Testing whether energies add for a sech-type well in three-dimensional hyperbolic space

A particle in three-dimensional hyperbolic space of curvature −1 has H = −∇² + V with V = 4 sech²r − 10 sech⁴r − 20 sech⁶r (ħ²/2m = 1), where r is the distance from a fixed point. E₀ is its lowest energy. The ground state has no node, so work among radial states. Here ∇²ψ = ψ″ + 2ψ′ coth r, with weight sinh²r. Put y = sech²r ∈ (0, 1], so that y′ = −2y tanh r, tanh²r = 1 − y and V = 4y − 10y² − 20y³. Let e₁ and e₂ be the corresponding energies with V replaced by V₁ = −10y² and by V₂ = 4y − 20y³. Prove or refute the claim E₀ ≥ e₁ + e₂.

Bounds are rounded outwards (lower ones down, upper ones up). Percentages and bounds on e₁ + e₂ come from the rounded numbers as printed.

Adding the two Hamiltonians counts the kinetic energy twice, so the claim is not automatic. For real W(r), integrating ‖ψ′ + Wψ‖² by parts gives H = A†A + U, with A = d/dr + W and U = V + div W − W², where div W = W′ + 2W coth r. As A†A ≥ 0, H ≥ inf U, and a number lies under U if the difference can be written with no negative term.

For V₁. With W = ay tanh r, U = (−a² + 3a − 10)y² + a²y³, and inf U is largest near a = 3.78. For W = 4y tanh r,
  div W = 12y² and W² = 16y² − 16y³
  U = 16y³ − 14y²
  U + 13/8 = 13/8 − 14y² + 16y³ = (y − 7/12)²(14/3 + 16y) + 1/27 ≥ 0
so e₁ ≥ −13/8 > −1.63.

For V₂. With W = ay tanh r, U = 4y + (3a − a²)y² + (a² − 20)y³, and inf U is largest near a = 5.46. For W = 6y tanh r,
  div W = 18y² and W² = 36y² − 36y³
  U = 4y − 18y² + 16y³
  U + 2/3 = 2/3 + 4y − 18y² + 16y³ = 16y(y − 5/8)² + 2(y − 9/16)² + 13/384 ≥ 0
so e₂ ≥ −2/3 > −0.67.

For V. The state ψ = (sech r)^a has ⟨yⁿ⁺¹⟩/⟨yⁿ⟩ = 2(a + n − 1)/(2a + 2n + 1), and kinetic energy 3a²/(2a + 1). So ⟨H⟩ = 3a²/(2a + 1) + 8(a − 1)/(2a + 1) − 40a(a − 1)/((2a + 1)(2a + 3)) − 160a(a + 1)(a − 1)/((2a + 1)(2a + 3)(2a + 5)), which has a minimum near a = 5.74, and a = 6 gives E₀ ≤ 108/13 + 40/13 − 80/13 − 2240/221 = −1084/221 < −4.90.

So E₀ ≤ −4.90 < −2.30 ≤ e₁ + e₂, and the claim is false. Numerically (uncertified) e₁ ≈ −0.042, e₂ ≈ 0.317 and E₀ ≈ −5.009, so the sum is off by 88% of the binding energy (6.01 below the continuum at 1).